Electrons at fillings 1/9, 1/3 and 1/2 of the n = 3 Landau level, near a weaker dielectric

Spin-polarized electrons on the infinite plane are confined to the n = 3 Landau level, with ν particles per flux quantum. Lengths are in magnetic lengths ℓ, and energies in e²/ℓ. A half-space with 0.25 times the host's permittivity begins at distance 0.4, which gives each unit charge an image 0.6. The pair potential is v(r) = 1/r + 0.6/√(r² + 0.64), with transform v̂(k) = 2π(1 + 0.6 exp(−0.8k))/k. The level's form factor is F = 1 − (3/2)x + (3/8)x² − (1/48)x³, with x = k². We bound ε, the least interaction energy per particle less the uniform mean field, in this projected model.

Bounds are rounded outwards: lower ones and their terms down, and upper ones (the trial states' energies) up. Gaps and percentages come from the printed numbers.

The guiding centres Rⱼ have a structure factor s = ⟨|Σⱼ exp(ik·Rⱼ)|²⟩/N ≥ 0, averaged over angles and without the mean density's peak. Write x = k² and [f] = ∫s f exp(−x/2) dx. A particle has on average aₘ = 2ν − 2(−1)ᵐ + [Lₘ] ≥ 0 partners of relative angular momentum m, with Laguerre's Lₘ(x). The statistics make aₘ = 0 for even m. With U = (1 − (3/2)x + (3/8)x² − (1/48)x³)² v̂/(4π), ε = ε₀ + [U]/2, where ε₀ = −½∫U exp(−x/2) dx = −0.47868, rounded down. Since s ≥ 0, any W ≤ U has [W] ≤ [U]. A certificate is a W whose moment the constraints bound from below. Interval arithmetic proves each inequality for all x > 0.

Those are the pair constraints. For three-fermion operators O, ⟨O†O + OO†⟩ ≥ 0 gives matrix conditions on the same unknowns. T2 is for a pair with odd m and a hole with angular momentum j about it, up to some m + j. Its diagonal is aₘ/4 + [ψ] ≥ 1, where ψ = 2(i!/(i + l)!) xˡ Lᵢ⁽ˡ⁾(x)² exp(−x/2), i = min(m, j) and l = |m − j|. T1 is for three particles, up to some total angular momentum, and starts with 3a₁ + a₃ ≥ 16 − 16/(3ν).

ν = 1/9.
W = 0.079L₀ + 0.029L₂ + 0.011L₃ + 0.037L₄ + 0.024L₅ + 0.054L₆ + 0.014L₇ = 0.248 − 0.781x + 1.628x²/2 − 1.969x³/6 + 1.457x⁴/24 − 0.642x⁵/120 + 0.152x⁶/720 − 0.014x⁷/5040 ≤ U

x | 0.5 | 0.9 | 2 | 3.8 | 7 | 9.4 | 15
U | 0.1103 | 0.0025 | 0.1875 | 0.0530 | 0.6059 | 1.279 | 7.335
W | 0.0236 | 0.0020 | 0.1300 | 0.0505 | 0.4985 | 1.229 | 4.902

So [W] = 0.3 − 0.496ν + 0.011a₃ + 0.024a₅ + 0.014a₇, and ε ≥ −0.47868 + 0.12244 = −0.35624.

ν = 1/3.
W = 0.0488L₀ + 0.0311L₂ + 0.0229L₄ + 0.0074L₅ + 0.0427L₆ + 0.007L₇ = 0.1599 − 0.496x + 1.03x²/2 − 1.2646x³/6 + 0.9454x⁴/24 − 0.4106x⁵/120 + 0.0917x⁶/720 − 0.007x⁷/5040 ≤ U

x | 0.5 | 0.8 | 2 | 4.9 | 7 | 10.9 | 15
U | 0.1103 | 0.0006 | 0.1875 | 0.0102 | 0.6059 | 0.7811 | 7.335
W | 0.0167 | −0.0002 | 0.0705 | 0.0100 | 0.5415 | 0.7793 | 6.550

So [W] = 0.2622 − 0.3198ν + 0.0074a₅ + 0.007a₇, and ε ≥ −0.47868 + 0.07780 = −0.40088.

ν = 1/2. Use T2 for m = 5 and j = 1, with ψ = (1/60)x⁴(5 − x)² exp(−x/2). The optimum with pair constraints alone violates it, with a₅/4 + [ψ] = 0.376.
W = 0.0395L₀ + 0.0262L₂ + 0.0192L₄ + 0.00255L₅ + 0.0395L₆ + 0.0054L₇ + 0.0102ψ = 0.13235 − 0.41675x + 0.8728x²/2 − 1.0813x³/6 + 0.81345x⁴/24 − 0.35295x⁵/120 + 0.0773x⁶/720 − 0.0054x⁷/5040 + 0.0102ψ ≤ U

x | 0.5 | 0.8 | 2 | 4.9 | 7 | 11.3 | 15
U | 0.1103 | 0.0006 | 0.1875 | 0.0102 | 0.6059 | 0.5433 | 7.335
W | 0.0127 | −0.0003 | 0.0666 | 0.0101 | 0.5276 | 0.5364 | 6.522

So [W] = 0.2431 − 0.2647ν + 0.0054a₇ + 0.0102(a₅/4 + [ψ] − 1), and ε ≥ −0.47868 + 0.05537 = −0.42331.

Upper bounds come from Hartree–Fock states. Uniform occupation gives νε₀, and each density wave adds its direct energy less its exchange.

State | ν = 1/9 | ν = 1/3 | ν = 1/2
uniform occupation | −0.0531 | −0.1595 | −0.2393
stripes | −0.2649 (period 7.5) | −0.3540 (period 7.1) | −0.3900 (period 7.2)
triangular Wigner crystal | −0.3127 | −0.3248 | −0.3735
triangular crystal of 2-particle bubbles | −0.2536 | −0.3469 | −0.3626
triangular crystal of 3-particle bubbles | −0.1541 | −0.3657 | −0.3780
triangular crystal of 4-particle bubbles | – | −0.3555 | −0.3873
triangular crystal of 5-particle bubbles | – | −0.3273 | −0.3860

Optimized lower bounds follow, first from the pair constraints up to a given m, and last with one group of them left out.

Constraints | ν = 1/9 | ν = 1/3 | ν = 1/2 | Time
s ≥ 0 alone | −0.4787 | −0.4787 | −0.4787 | –
m ≤ 1 | −0.4787 | −0.4787 | −0.4787 | 0.06 s
m ≤ 3 | −0.4787 | −0.4787 | −0.4787 | 0.07 s
m ≤ 5 | −0.4787 | −0.4787 | −0.4787 | 0.07 s
m ≤ 7 | −0.3532 | −0.4008 | −0.4261 | 0.2 s
m ≤ 11 | −0.3293 | −0.3986 | −0.4257 | 0.09 s
m ≤ 15 | −0.3271 | −0.3984 | −0.4257 | 0.2 s
m ≤ 19 | −0.3270 | −0.3984 | −0.4256 | 0.2 s
pairs and T1 to 15 | −0.3270 | −0.3984 | −0.4125 | 0.2 s
pairs and T2 to 4 | −0.3270 | −0.3975 | −0.4256 | 0.3 s
pairs and T2 to 10 | −0.3270 | −0.3902 | −0.4131 | 0.3 s
pairs and T1 to 15 and T2 to 16 | −0.3270 | −0.3881 | −0.4098 | 1.2 s
m ≤ 19 without the statistics' zeros | −0.3271 | −0.3988 | −0.4260 | –
m ≤ 19 without aₘ ≥ 0 | −0.3845 | −0.4081 | −0.4257 | –

With gaps relative to the best trial state's gain over uniform occupation:
At ν = 1/9, −0.3270 ≤ ε ≤ −0.3127 (5.5%); T1 and T2 add nothing visible to the pair constraints.
At ν = 1/3, −0.3881 ≤ ε ≤ −0.3657 (11%); T1 and T2 close 31% of the gap that pairs leave.
At ν = 1/2, −0.4098 ≤ ε ≤ −0.3900 (13%); T1 and T2 close 44% of the gap that pairs leave.

The first amplitudes at the relaxations' optima are uncertified, and 0 means under 0.0005.

m | 1 | 3 | 5 | 7
pseudopotential Vₘ | 0.506 | 0.446 | 0.406 | 0.351
ν = 1/9: aₘ with pair constraints | 0 | 0 | 0 | 0
with T1 and T2 | 0 | 0 | 0 | 0
in the best trial state | 0 | 0.0007 | 0.01 | 0.06
ν = 1/3: aₘ with pair constraints | 2.01 | 0 | 0 | 0
with T1 and T2 | 1.56 | 0.59 | 0.17 | 0
in the best trial state | 1.51 | 0.60 | 0.45 | 0.94
ν = 1/2: aₘ with pair constraints | 1.70 | 2.80 | 0.12 | 0
with T1 and T2 | 2.09 | 1.52 | 1.23 | 1.04
in the best trial state | 2.23 | 1.44 | 1.34 | 1.63